A ±J spin glass on the kagome lattice, repeating every 12 sites

The infinite kagome lattice consists of the integer points (x, y) with x and y not both even, with metric R² = x² + xy + y². Spins σ = ±1 have H = −Σ J σσ′, with bonds on the pairs at R² = 1. The couplings have periods (4,0) and (0,4). A cell's sites are a (1,0), b (3,0), c (0,1), d (1,1), e (2,1), f (3,1), g (1,2), h (3,2), i (0,3), j (1,3), k (2,3), l (3,3). Two letters name a bond, which may cross into the next cell. Unless listed, J = 1.

Sample 1: J = −1 on ac, bl, ch, hl, kl.
Sample 2: J = −1 on ac, aj, bl, hk, il.
Sample 3: J = −1 on ad, be, cd, cf, eg, ij, il, kl.
Sample 4: J = −1 on ac, aj, ak, bl, cf, dg, jk.

Bound each sample's ground-state energy per cell, E₀, over all configurations of the infinite lattice.

Per cell, E = −S + 2W, where S is the sum of the strengths |J|, and W is that sum over the broken (positive) terms. A loop with a negative product of J is frustrated: it must break a bond. If such loops are weighted so that those through each term add to at most its strength, their total weight is at most W. Those tried here repeat no letter, and loops must close in the infinite lattice.

Sample 1 has S = 24. Its shortest candidates have 3 terms (acd, bil, cfh), and the best weights give W ≥ 3.
The certificate puts weight 1 on acd, bil, cfh. So E₀ ≥ −24 + 2·3 = −18.
Setting σ = +1 only on l breaks ac, ch, il, so W = 3 and E₀ = −18. A ground state can break terms with spare strength only at zero density, and here these are aj, ak, be, bf, de, dg, ef, eg, gi, gj, hk, hl, ij, jk, kl.

Sample 2 has S = 24. Its shortest candidates have 3 terms (acd, ajk, hkl), and the best weights give W ≥ 3.
The certificate puts weight 1 on acd, ajk, hkl. So E₀ ≥ −24 + 2·3 = −18.
Setting σ = +1 only on a, k, l breaks ad, hl, jk, so W = 3 and E₀ = −18. Strength is spare on be, bf, bi, bl, cf, ch, de, dg, ef, eg, fh, gi, gj, ij, il.

Sample 3 has S = 24. Its shortest candidates have 3 terms (bef, bil, cfh, deg, gij, hkl), and the best weights give W ≥ 6.
The certificate puts weight 1 on bef, bil, cfh, deg, gij, hkl. So E₀ ≥ −24 + 2·6 = −12.
Setting σ = +1 only on d, e breaks cf, dg, ef, ij, il, kl, so W = 6 and E₀ = −12. Strength is spare on ac, ad, aj, ak, cd, jk.

Sample 4 has S = 24. Its shortest candidates have 3 terms (acd, ajk, bil, cfh, deg), and the best weights give W ≥ 5.
The certificate puts weight 1 on acd, ajk, bil, cfh, deg. So E₀ ≥ −24 + 2·5 = −14.
Setting σ = +1 only on a breaks ad, bl, cf, dg, jk, so W = 5 and E₀ = −14. Strength is spare on be, bf, ef, gi, gj, hk, hl, ij, kl.

All this took 0.09 s.